The one-dimensional soft-Coulomb model of Li–H

Four electrons on a continuous line repel by w(r) = 1/√(r² + 0.25), in atomic units. Fixed nuclei of charges 3 and 1 at x = −2.5 and 2.5 attract each with v(x) = −3/√((x + 2.5)² + 0.25) − 1/√((x − 2.5)² + 0.25). E is the lowest singlet, and E′ the lowest triplet. Nuclear repulsion is not included.

Bounds, including those on v, orbital energies and Onsager's cost, are rounded outwards (lower ones down, upper ones up). Gaps and the percentage recovered come from the printed numbers.

Cutting the line at ±17 with Neumann conditions can only lower E, and v ≥ −0.259 outside. With one, two, three or four electrons out there, their repulsion dropped and the rest bounded as below, the energy is at least −8.936 − 0.259 = −9.195, −7.537 − 2 × 0.259 = −8.055, −4.480 − 3 × 0.259 = −5.257 or −4 × 0.259 = −1.036. So a lower bound for |x| < 17 holds on the whole line, up to −9.195.

At the nuclei, v(−2.5) = −6 − 1/√25.25 = −6.199 and v(2.5) = −3/√25.25 − 2 = −2.597. Inside the cuts, orbitals 1 to 6 have energies of at least −4.480, −2.247, −1.802, −1.413, −1.013, −0.753. Dropping w gives E ≥ −2 × 4.480 − 2 × 2.247 = −13.454.

Onsager: w is positive definite, so the four electrons with countercharges 1.8 and 0.7 at −2.5 and 2.5 have energy ≥ 0, self-terms included. In place of their repulsion, v becomes −1.2/√((x + 2.5)² + 0.25) − 0.3/√((x − 2.5)² + 0.25), at a cost of ½(4 + 1.8² + 0.7²)w(0) + 1.26w(5) ≤ 7.981. The new levels inside the cuts give E ≥ −2 × 1.526 − 2 × 0.586 − 7.981 = −12.205, recovering 30% of w's effect (about 4.15).

A preliminary trial state gives E ≤ −9.27. Bazley's inequality w ≥ P[P(w + c)⁻¹P]⁻¹P − c holds for any projection P and shift c > 0. If P keeps the orbital products with energy under the cutoff −9.27 + 6c, all others stay at or above −9.27, and a finite matrix gives the bound. Projected singly, the pairs in the orbitals (1,1,2,2), even or odd under exchange, would trade means for harmonic means:
pair | number | ⟨w⟩ | 1/⟨1/(w + 0.2)⟩ − 0.2
(1,1) even | 1 | 1.464 | 1.334
(1,2) odd | 3 | 1.024 − 0.177 ≈ 0.847 | 0.752
(1,2) even | 1 | 1.024 + 0.177 ≈ 1.201 | 1.007
(2,2) even | 1 | 0.977 | 0.739
First order is about −13.454 + 1.464 + 3 × 0.847 + 1.201 + 0.977 ≈ −7.271. The cutoff −8.07 keeps 351 singlets and gives −9.383. The best trial state's main configurations in the first eight orbitals have these uncertified weights.
orbitals | energy | in that matrix's lowest state | in the best trial state
(1,1,2,3) | −2 × 4.480 − 2.247 − 1.802 = −13.009 | 0.6155 | 0.5828
(1,1,3,3) | −2 × 4.480 − 2 × 1.802 = −12.564 | 0.1914 | 0.2164
(1,1,3,6) | −2 × 4.480 − 1.802 − 0.753 = −11.515 | 0.0651 | 0.0666
(1,1,3,5) | −2 × 4.480 − 1.802 − 1.013 = −11.775 | 0.0629 | 0.0628
(1,1,2,4) | −2 × 4.480 − 2.247 − 1.413 = −12.620 | 0.0158 | 0.0147
(1,2,3,4) | −4.480 − 2.247 − 1.802 − 1.413 = −9.942 | 0.0086 | 0.0108
(1,1,4,5) | −2 × 4.480 − 1.413 − 1.013 = −11.386 | 0.0068 | 0.0076
all others | – | 0.0339 | 0.0383

Rayleigh–Ritz with walls at ±17 gives upper bounds, and gaps are relative to w's effect, 4.15.
c | cutoff | Neumann states | lower | upper | gap | time
0.2 | −8.07 | 351 | −9.383 | −9.296 | 2.1% | 0.43 s
0.5 | −6.27 | 1216 | −9.346 | −9.303 | 1.0% | 1.6 s
With fewer states, Neumann cuts at ±5 give −9.382 inside but only −10.237 outside, and walls there give −9.251. Neumann cuts at ±9 give −9.370 inside but only −9.473 outside, and walls there give −9.297. Altogether −9.346 ≤ E ≤ −9.303.

The same method encloses the other state.
state | bound without w (inside the cuts) | main orbitals and weight | lower | upper | minus E
lowest triplet | −13.009 | (1,1,2,3), 72% | −9.320 | −9.276 | [−0.017, 0.070]

Moving the two nuclei gives:
distance | nuclear repulsion | that plus E | E′ − E (≥ 0 by Lieb–Mattis)
4 | 3w(4) = 0.7442 | [−8.804, −8.736] | [0.006, 0.141]
4.5 | 3w(4.5) = 0.6626 | [−8.785, −8.715] | [0, 0.118]
5 | 3w(5) = 0.59702 | [−8.749, −8.705] | [0, 0.070]
5.5 | 3w(5.5) = 0.5432 | [−8.764, −8.691] | [0, 0.087]
6.5 | 3w(6.5) = 0.4602 | [−8.759, −8.684] | [0, 0.079]